The monomer–dimer gas on a three-dimensional net with coordination 5, 6 and 7

The infinite net has sites A, B and C in each cell (r₁,r₂,r₃). The bonds are A–A(0,1,0), A–A(0,0,1), A–B, A–C, A–C(0,−1,−1), B–B(0,1,0), B–B(0,0,1), B–C(−1,0,0), C–C(0,0,1) and their translates, where a bare letter means cell 0. Dimers cover bonds, no two sharing a site, with activity z = 1/2. Bound the pressure p = lim (ln Z)/N per site.

Bounds are rounded outwards (lower ones down, upper ones up). Gaps and percentages come from the printed numbers.

By Heilmann–Lieb the matching polynomial's roots are real, with squares x ≤ 4(7 − 1) = 24. So p is the mean of g(x) = ½ ln(1 + (1/2)x), whose derivatives alternate in sign. By Godsil, ⟨xᵏ⟩ counts closed walks of length 2k on the tree of self-avoiding paths.

From A, the paths of 1, 2, … steps number 7, 37, 186, 902, 4434, and the closed walks of 2, 4, … steps 7, 7² + 4×6 + 5 + 2×4 = 86, 7³ + 2×7×37 + 4×6² + 5² + 2×4² + 186 = 1248, then 19640 and 324326.
From B, the paths of 1, 2, … steps number 6, 30, 152, 758, 3786, and the closed walks of 2, 4, … steps 6, 6² + 6 + 4×5 + 4 = 66, 6³ + 2×6×30 + 6² + 4×5² + 4² + 152 = 880, then 12954 and 202756.
From C, the paths of 1, 2, … steps number 5, 25, 134, 672, 3330, and the closed walks of 2, 4, … steps 5, 5² + 2×6 + 5 + 2×4 = 50, 5³ + 2×5×25 + 2×6² + 5² + 2×4² + 134 = 638, then 9232 and 143966.
With ten rings of 4 bonds per cell, the mean first departs from that on the tree of all non-reversing paths at k = 4: 41906/3 − 8×10/3 = 13942.

For k = 0, 1, …, the moments mₖ = ⟨xᵏ⟩ begin 1, 6, 202/3, 922, 13942, 671048/3, 11195998/3, 192045172/3. The means of (24 − x)xᵏ begin 18, 230/3, 694, 8186, 332776/3, 4909154/3.

A Gauss, Radau or Lobatto rule replaces the spectrum by a few weighted nodes with the same moments up to order K, fixing none, one or both ends of x's range as nodes. The others are the roots of a polynomial that is orthogonal under the weight which vanishes at those ends. The rule integrates a Hermite interpolant of g, whose remainder has one sign, so rules with a node at 0 give lower bounds and the others upper bounds.
K = 1: Lobatto gives (3/4) g(0) + (1/4) g(24), so p ≥ 0.320.
   Gauss gives g(6), so p ≤ 0.694.
K = 2: Radau gives (47/101) g(0) + (54/101) g(101/9), so p ≥ 0.504.
   Radau gives (486/533) g(115/27) + (47/533) g(24) ≈ 0.5202 + 0.1131, so p ≤ 0.634.
K = 3: Lobatto gives 0.3971 g(0) + 0.5666 g(1041/115) + 0.03629 g(24) ≈ 0 + 0.4843 + 0.0465, so p ≥ 0.530.
   Gauss, from the roots of 141x² − 2331x + 4492, gives 0.68761 g(2.2271) + 0.312386 g(14.3048) ≈ 0.25729 + 0.32774, so p ≤ 0.586.
K = 4: Radau, from the roots of 1123x² − 24267x + 99762, gives 0.2985 g(0) + 0.50030 g(5.5222) + 0.20123 g(16.087) ≈ 0 + 0.33138 + 0.22156, so p ≥ 0.552.
   Radau, from the roots of 7441x² − 105909x + 164202, gives 0.6213 g(1.771) + 0.36313 g(12.462) + 0.01560 g(24) ≈ 0.1970 + 0.3592 + 0.0200, so p ≤ 0.577.
K = 5: Lobatto, from the roots of 328404x² − 6352181x + 22436067, gives 0.2688 g(0) + 0.47858 g(4.6498) + 0.24576 g(14.693) + 0.006827 g(24) ≈ 0 + 0.28749 + 0.26073 + 0.00876, so p ≥ 0.556.
   Gauss, from the roots of 178652x³ − 4773117x² + 30957807x − 29074108, gives 0.49826 g(1.1266) + 0.3626 g(8.406) + 0.1391 g(17.18) ≈ 0.1113 + 0.2990 + 0.1572, so p ≤ 0.568.

Gaps are relative to the last row's midpoint, p ≈ 0.563, and K = 9 is skipped.
K | p ≥ | p ≤ | gap/p
6 | 0.5610 | 0.5660 | 0.89%
7 | 0.5618 | 0.5642 | 0.43%
8 | 0.5626 | 0.5638 | 0.21%
10 | 0.56302 | 0.56330 | 0.050%
11 | 0.56306 | 0.56320 | 0.025%
These rules and 11 exact moments took 6 s. The Mayer series begins 3/2 − 101/24 + 461/24 − 6971/64 ≈ −92.42, with growing terms. Over a range of z, K = 8 gives:
z | p ≥ | p ≤
1/8 | 0.242681 | 0.242688
1/4 | 0.38199 | 0.38212
1/2 | 0.5626 | 0.5638
1 | 0.7797 | 0.7855
2 | 1.024 | 1.044
5 | 1.375 | 1.431

The covered share of the sites is ρ = ⟨zx/(1 + zx)⟩. Its derivatives in x alternate too, and the rules without the top node are Padé approximants. These are the first few.
ρ ≤ 6z/(1 + 6z) = 0.7500
ρ ≥ 54z/(9 + 101z) ≥ 0.4537
ρ ≤ (846z + 4492z²)/(141 + 2331z + 4492z²) ≤ 0.6364
ρ ≥ (20214z + 209960z²)/(3369 + 72801z + 299286z²) ≥ 0.5462
ρ ≤ (3215736z + 49828402z² + 87222324z³)/(535956 + 14319351z + 92873421z² + 87222324z³) ≤ 0.5971
K = 11 gives 0.57951 ≤ ρ ≤ 0.58048. The Bethe approximation, which ignores rings, gives p ≈ 0.56271, and that lies 0.062% of p below the lower bound.